Ising model on the hcp lattice, with J₁, J₁′, J₂, J₄ and J₄′

The infinite hcp lattice consists of the integer points (x, y, z) with x − y ≡ 0 mod 3 for even z and x − y ≡ 1 mod 3 for odd z, with metric R² = x² + xy + y² + 2z². Each site has a spin σ = ±1, and H = Σ J σᵢσⱼ, counting each pair once, with couplings labelled by symmetry class.

class | R² | example | pairs per site
1 | 3 | (0,0,0) to (1,1,0), Δz = 0 | 3
1′ | 3 | (0,0,0) to (1,0,1), Δz = ±1 | 3
2 | 6 | (0,0,0) to (0,2,1) | 3
4 | 9 | (0,0,0) to (2,1,1), Δz = ±1 | 6
4′ | 9 | (0,0,0) to (3,0,0), Δz = 0 | 3

Bound the ground-state energy per site, E₀, for (J₁, J₁′, J₂, J₄, J₄′) = (−4, 2, −1, −1, 3), (12, 11, 4, −3, 4), (4, 3, −1, −2, 1) and (3, −1, 1, 2, 1).

With spatial averages C = ⟨σᵢσⱼ⟩, the energy per site is E = 3J₁C₁ + 3J₁′C₁′ + 3J₂C₂ + 6J₄C₄ + 3J₄′C₄′. An inequality that holds in every state of a small cluster can be averaged over all the cluster's symmetry images. That makes it a linear constraint on these moments in any configuration, periodic or not. Below, a, b, c, … are the values on a cluster's sites, in order, and brackets give the classes of their pairs. Each step adds a constraint that the last optimum violates, and minimizes E again. The steps were picked from a wider search, with the final certificate known.

For (−4, 2, −1, −1, 3), E = −12C₁ + 6C₁′ − 3C₂ − 6C₄ + 9C₄′. Term by term, E ≥ −36 at the moments (C₁, C₁′, C₂, C₄, C₄′) = (1, −1, 1, 1, −1).
On the triangle a (0,0,0), b (1,1,0), c (0,−1,1) [ab in class 1; ac in 1′; bc in 4], ⟨(a−b+c)²⟩ = 3 − 2C₁ + 2C₁′ − 2C₄ ≥ 1, as the sum is odd, so L₁ = 1 − C₁ + C₁′ − C₄ ≥ 0. It was −2 at the last optimum; now linear programming gives E ≥ −24 at (1, −1, 1, −1, −1).
On the equilateral triangle a (0,0,0), b (3,0,0), c (0,3,0) [all pairs in class 4′], (a+b+c)² ≥ 1 gives L₂ = 1 + 3C₄′ ≥ 0. It was −2; now E ≥ −18 at (1, −1, 1, −1, −1/3).
On (0,0,0), (3,0,0), (1,1,0) [ac, bc in 1; ab in 4′], (a+b−c)² ≥ 1 gives L₃ = 1 − 2C₁ + C₄′ ≥ 0. It was −4/3; now E ≥ −14 at (1/3, −1, 1, −1/3, −1/3).
On (0,0,0), (1,1,0), (0,2,1) [ab in 1; bc in 1′; ac in 2], (b+c−a)² ≥ 1 gives L₄ = 1 − C₁ + C₁′ − C₂ ≥ 0. It was −4/3, but (1/3, 1/3, 1, 1, −1/3) still reaches −14.
On (0,0,0), (3,0,0), (0,2,1) [ac in 2; bc in 4; ab in 4′], (a+b−c)² ≥ 1 gives L₅ = 1 − C₂ − C₄ + C₄′ ≥ 0. It was −4/3; now E ≥ −12 at (1/3, −1/3, 1/3, 1/3, −1/3).
On a (0,0,0), b (3,0,0), c (1,1,0), d (0,3,0), e (1,0,1) [ac, bc, cd in 1; ae, ce in 1′; be in 2; de in 4; ab, ad, bd in 4′], ⟨(a+b−c+d−e)²⟩ = 5 − 6C₁ − 2C₂ − 2C₄ + 6C₄′ ≥ 1, so L₆ = 2 − 3C₁ − C₂ − C₄ + 3C₄′ ≥ 0. It was −2/3; now E ≥ −11 at (1/3, −2/3, 0, 0, −1/3).
The certificate is E + 11 = (9/2)L₁ + (5/4)L₂ + (3/4)L₃ + (3/2)L₄ + (3/2)L₆, in which no term is negative. From above, a search of periodic cells suggests σ = −1 only where x − y ≡ 0, 3, 7, 10 mod 12 (8-site cell). Per cell 8 of 24, 20 of 24, 12 of 24, 24 of 48 and 16 of 24 pairs are antiparallel, which matches the optimum, so E₀ = −11.
Relative to the ordering energy (a uniformly random configuration’s energy minus this one’s), 11, the gap went 227%, 118%, 64%, 27%, 27%, 9.1%, 0, and dropping one constraint reopens it to 50% (L₁), 9.1% (L₂), 9.1% (L₃), 9.1% (L₄) or 9.1% (L₆). For general couplings the multipliers are (3J₁′ + 3J₂ − 6J₄)/2 on L₁, (2J₁ + 5J₁′ + 3J₂ + 6J₄ + 4J₄′)/4 on L₂, (3J₁′ + 9J₂ + 18J₄ − 6J₁)/4 on L₃, (3J₁′ − 3J₂ + 6J₄)/2 on L₄ and (−3J₁′ − 3J₂ − 6J₄)/2 on L₆. Varying J₁′ alone, the proof holds for 1 ≤ J₁′ ≤ 3. Below 1 the structure is beaten by σ = +1 everywhere, with moments (1, 1, 1, 1, 1).

For (12, 11, 4, −3, 4), E = 36C₁ + 33C₁′ + 12C₂ − 18C₄ + 12C₄′. With L₁ to L₆, E ≥ −103 at (−1, −1, −1, 1, −1/3).
On (0,0,0), (1,1,0), (1,0,1) [ab in 1; ac, bc in 1′], (a+b+c)² ≥ 1 gives L₇ = 1 + C₁ + 2C₁′ ≥ 0. It was −2; now E ≥ −70 at (−1, 0, −1, 1, −1/3).
On (0,0,0), (−1,2,0), (2,1,1) [ab in 1; ac, bc in 4], (a+b−c)² ≥ 1 gives L₈ = 1 + C₁ − 2C₄ ≥ 0. It was −2; now E ≥ −52 at (−1, 0, −1, 0, −1/3).
On the sites of L₄, (a+b+c)² ≥ 1 gives L₉ = 1 + C₁ + C₁′ + C₂ ≥ 0. It was −1; now E ≥ −40 at (−1, 0, 0, 0, −1/3).
On (0,0,0), (1,1,0), (−1,2,0) [all pairs in class 1], (a+b+c)² ≥ 1 gives L₁₀ = 1 + 3C₁ ≥ 0. It was −2; now E ≥ −37 at (−1/3, −1/3, −1/3, 1/3, −1/3).
On a (0,0,0), b (1,1,0), c (−1,2,0), d (1,0,1), e (0,2,1) [ab, ac, bc, de in 1; ad, bd, be, ce in 1′; ae, cd in 2], ⟨(a+b+c+d+e)²⟩ = 5 + 8C₁ + 8C₁′ + 4C₂ ≥ 1, so L₁₁ = 1 + 2C₁ + 2C₁′ + C₂ ≥ 0. It was −2/3; now E ≥ −59/2 at (0, −1/2, 0, 1/2, −1/3).
On a (2,−1,0), b (0,0,0), c (3,0,0), d (1,0,1), e (0,2,1) [ab, ac, de in 1; ad, bd in 1′; be, cd in 2; ae, ce in 4; bc in 4′], ⟨(a+b+c+d−e)²⟩ = 5 + 2C₁ + 4C₁′ − 4C₄ + 2C₄′ ≥ 1, so L₁₂ = 2 + C₁ + 2C₁′ − 2C₄ + C₄′ ≥ 0. It was −1/3; now E ≥ −29 at (−1/3, −1/3, 1/3, 1/3, −1/3).
On a (2,−1,0), b (0,0,0), c (3,0,0), d (1,1,0), e (1,0,1) [ab, ac, ad, bd, cd in 1; ae, be, de in 1′; ce in 2; bc in 4′], ⟨(a+b+c+d+e)²⟩ = 5 + 10C₁ + 6C₁′ + 2C₂ + 2C₄′ ≥ 1, so L₁₃ = 2 + 5C₁ + 3C₁′ + C₂ + C₄′ ≥ 0. It was −2/3; now E ≥ −85/3 at (−1/9, −1/3, −1/9, 4/9, −1/3).
The certificate is E + 85/3 = (7/3)L₂ + 5L₈ + 11L₁₁ + 4L₁₂ + L₁₃. Take σ = −1 only where 4x − y ≡ 0, 1, 3, 7, 10, 12 mod 18 (12-site cell). Per cell 20 of 36, 24 of 36, 20 of 36, 20 of 72 and 24 of 36 pairs are antiparallel, which matches the optimum, so E₀ = −85/3.
Relative to the ordering energy, 85/3, the gap went 264%, 147%, 84%, 41%, 31%, 4.1%, 2.4%, 0, and dropping one constraint reopens it to 11% (L₂), 24% (L₈), 13% (L₁₁), 4.1% (L₁₂) or 2.4% (L₁₃). As C₁ = −1/9 − (1/18)L₂ + (1/6)L₈ − (1/3)L₁₁ − (1/6)L₁₂ + (1/3)L₁₃, any configuration within ε of E₀ has −1/9 − (1/24)ε ≤ C₁ ≤ −1/9 + (1/3)ε.

For (4, 3, −1, −2, 1), E = 12C₁ + 9C₁′ − 3C₂ − 12C₄ + 3C₄′. With L₁ to L₁₃, E ≥ −13 at (−1/3, −1/3, 1, 1/3, 1/3).
On (0,0,0), (2,1,1), (0,2,1) [bc in 1; ac in 2; ab in 4], (b+c−a)² ≥ 1 gives L₁₄ = 1 + C₁ − C₂ − C₄ ≥ 0. It was −2/3; now E ≥ −63/5 at (−1/5, −2/5, 2/5, 2/5, −1/5).
On a (2,−1,0), b (0,0,0), c (3,0,0), d (−1,2,0), e (2,2,0), f (0,3,0), g (1,0,1), k (2,1,1), l (0,2,1), add these lines, whose means follow the arrows:
  5(ab + ce + df) + 2(ac + bd + ef) − (gk + gl + kl) → 18C₁
  2(ag + bg + ck + dl + ek + fl) → 12C₁′
  −2(ak + bl + cg + dg + el + fk) → −12C₂
  −3(al + bk + cl + dk + eg + fg) → −18C₄
  ad + ae + bc + bf + cf + de → 6C₄′
Over 2⁹ states the least sum is −18, so L₁₅ = 3 + 3C₁ + 2C₁′ − 2C₂ − 3C₄ + C₄′ ≥ 0. It was −3/5; now E ≥ −81/7 at (−1/7, −3/7, 1/7, 3/7, −1/7).
The certificate is E + 81/7 = (3/14)L₇ + (27/14)L₈ + (9/7)L₁₁ + (6/7)L₁₂ + (15/7)L₁₅. Take σ = −1 only where 2x − 4y + 7z ≡ 0, 1, 2, 5, 7, 8, 12 mod 14 (14-site cell). Per cell 24 of 42, 30 of 42, 18 of 42, 24 of 84 and 24 of 42 pairs are antiparallel, which matches the optimum, so E₀ = −81/7.
Relative to the ordering energy, 81/7, the gap went 12%, 8.9%, 0, and dropping one constraint reopens it to 0.32% (L₇), 21% (L₈), 2.0% (L₁₂) or 8.9% (L₁₅). Dropping just L₁₁ costs nothing. The simpler choice of σ = −1 only where y + 2z ≡ 0, 1 mod 4 (8-site cell) has moments (−1/3, −1/3, 1/3, 1/3, 1/3), so the certificate's nonzero term is L₁₂ = 2/3, and it lies (6/7)·(2/3) = 4/7 above the lower bound.

For (3, −1, 1, 2, 1), E = 9C₁ − 3C₁′ + 3C₂ + 12C₄ + 3C₄′. With L₁ to L₁₅, E ≥ −22 at (−1/3, 1, −1, −1, −1/3).
On the sites of L₈, (a+b+c)² ≥ 1 gives L₁₆ = 1 + C₁ + 2C₄ ≥ 0. It was −4/3; now E ≥ −14 at (−1/3, 1, −1, −1/3, −1/3).
On the sites of L₇, (a+b−c)² ≥ 1 gives L₁₇ = 1 + C₁ − 2C₁′ ≥ 0. It was −4/3; now E ≥ −12 at (−1/3, 1/3, −1, −1/3, −1/3).
On the sites of L₁₄, (a+b+c)² ≥ 1 gives L₁₈ = 1 + C₁ + C₂ + C₄ ≥ 0. It was −2/3; now E ≥ −10 at (−1/3, 1/3, −1/3, −1/3, −1/3).
On a (2,−1,0), b (0,0,0), c (3,0,0), d (1,1,0), e (−1,2,0), f (2,2,0), g (0,3,0), k (3,−1,1), l (1,0,1), m (−1,1,1), o (2,1,1), p (0,2,1), r (1,3,1), add:
  4(ac + be + fg) + 3(ab + cf + eg) + 2(ad + bd + cd + de + df + dg) + kl + ko + lm + lo + lp + mp + op + or + pr → 42C₁
  −(ak + bm + ck + em + fr + gr) → −6C₁′
  ao + bp + cl + el + fp + go → 6C₂
  3(ap + bo + cp + eo + fl + gl) + 2(am + bk + cr + er + fk + gm) → 30C₄
  2(ae + af + bc + bg + cg + ef) → 12C₄′
  2(ag + bf + ce) − 2(km + kr + mr) → 0, in a further class 6, with R² = 12
Over 2¹³ states the least sum is −24, so L₁₉ = 4 + 7C₁ − C₁′ + C₂ + 5C₄ + 2C₄′ ≥ 0. It was −4/3, but (1/21, 11/21, −11/21, −11/21, −1/3) still reaches −10.
On a (2,−1,0), b (0,0,0), c (−2,1,0), d (1,1,0), e (−1,2,0), f (0,3,0), g (0,−1,1), k (1,0,1), l (−1,1,1), m (2,1,1), o (0,2,1), p (−2,3,1), add:
  ab + ad + bc + ce + df + ef + gk + gl + km + lp + mo + op → 12C₁
  −(ak + bg + cl + dm + ep + fo) → −6C₁′
  2(ag + am + bo + cg + cp + dl + ek + fm + fp) → 18C₂
  2(al + ao + bm + bp + ck + co + dg + dp + eg + em + fk + fl) → 24C₄
  ae + bf + cd + go + kp + lm → 6C₄′
Over 2¹² states the least sum is −18, so L₂₀ = 3 + 2C₁ − C₁′ + 3C₂ + 4C₄ + C₄′ ≥ 0. It was −10/7; now E ≥ −44/5 at (−1/15, 7/15, −1/15, −7/15, −1/3).
On a (1,−2,0), b (2,−1,0), c (0,0,0), d (3,0,0), e (1,1,0), f (−1,2,0), g (2,2,0), k (0,3,0), l (2,−2,1), m (0,−1,1), o (3,−1,1), p (1,0,1), r (−1,1,1), s (2,1,1), t (0,2,1), u (1,3,1), add:
  8(dg + fk + gk + lm + lo + mr) + 6(bd + cf + os + rt) + 4(de + ef + eg + ek + lp + mp + op + pr) + 2(bc + st) → 108C₁
  −2(al + am + do + fr + gu + ku) − 4(bo + bp + cp + cr + ds + es + et + ft) − 6(bl + cm + gs + kt) → −68C₁′
  4(bm + cl + gt + ks) + 2(bs + ct) → 20C₂
  12(bt + cs) + 6(br + co + dt + fs) + 4(dl + el + em + fm + go + gp + kp + kr) + 3(ao + ar + du + fu) → 92C₄
  6(bf + bg + cd + ck + ls + mt + ot + rs) + 4(dk + fg + lr + mo) → 64C₄′
  2(bk + cg + df + lt + ms + or) − 3(ad + af + ou + ru) → 0, in class 6
Over 2¹⁶ states the least sum is −96, so L₂₁ = 24 + 27C₁ − 17C₁′ + 5C₂ + 23C₄ + 16C₄′ ≥ 0. It was −32/15; now E ≥ −60/7 at (−1/7, 3/7, −1/7, −3/7, −1/7).
The certificate is E + 60/7 = (183/70)L₁₆ + (3/35)L₁₇ + (39/140)L₁₉ + (51/70)L₂₀ + (3/28)L₂₁. Take σ = +1 only where 2x − 4y + 7z ≡ 0, 1, 2, 3, 6, 11 mod 14 (14-site cell). Per cell 24 of 42, 12 of 42, 24 of 42, 60 of 84 and 24 of 42 pairs are antiparallel, which matches the optimum, so E₀ = −60/7.
Relative to the ordering energy, 60/7, the gap went 157%, 63%, 40%, 17%, 17%, 2.7%, 0, and dropping one constraint reopens it to 27% (L₁₆), 1.1% (L₁₇), 2.5% (L₁₉), 12% (L₂₀) or 2.7% (L₂₁). The simpler choice of σ = −1 only where y ≡ 0, 1 mod 4 (8-site cell) has moments (−1/3, 1/3, −1/3, −1/3, 1/3), so the certificate's nonzero term is L₂₁ = 16/3, and it lies (3/28)·(16/3) = 4/7 above the lower bound.

The searches whose results were kept took 1 s.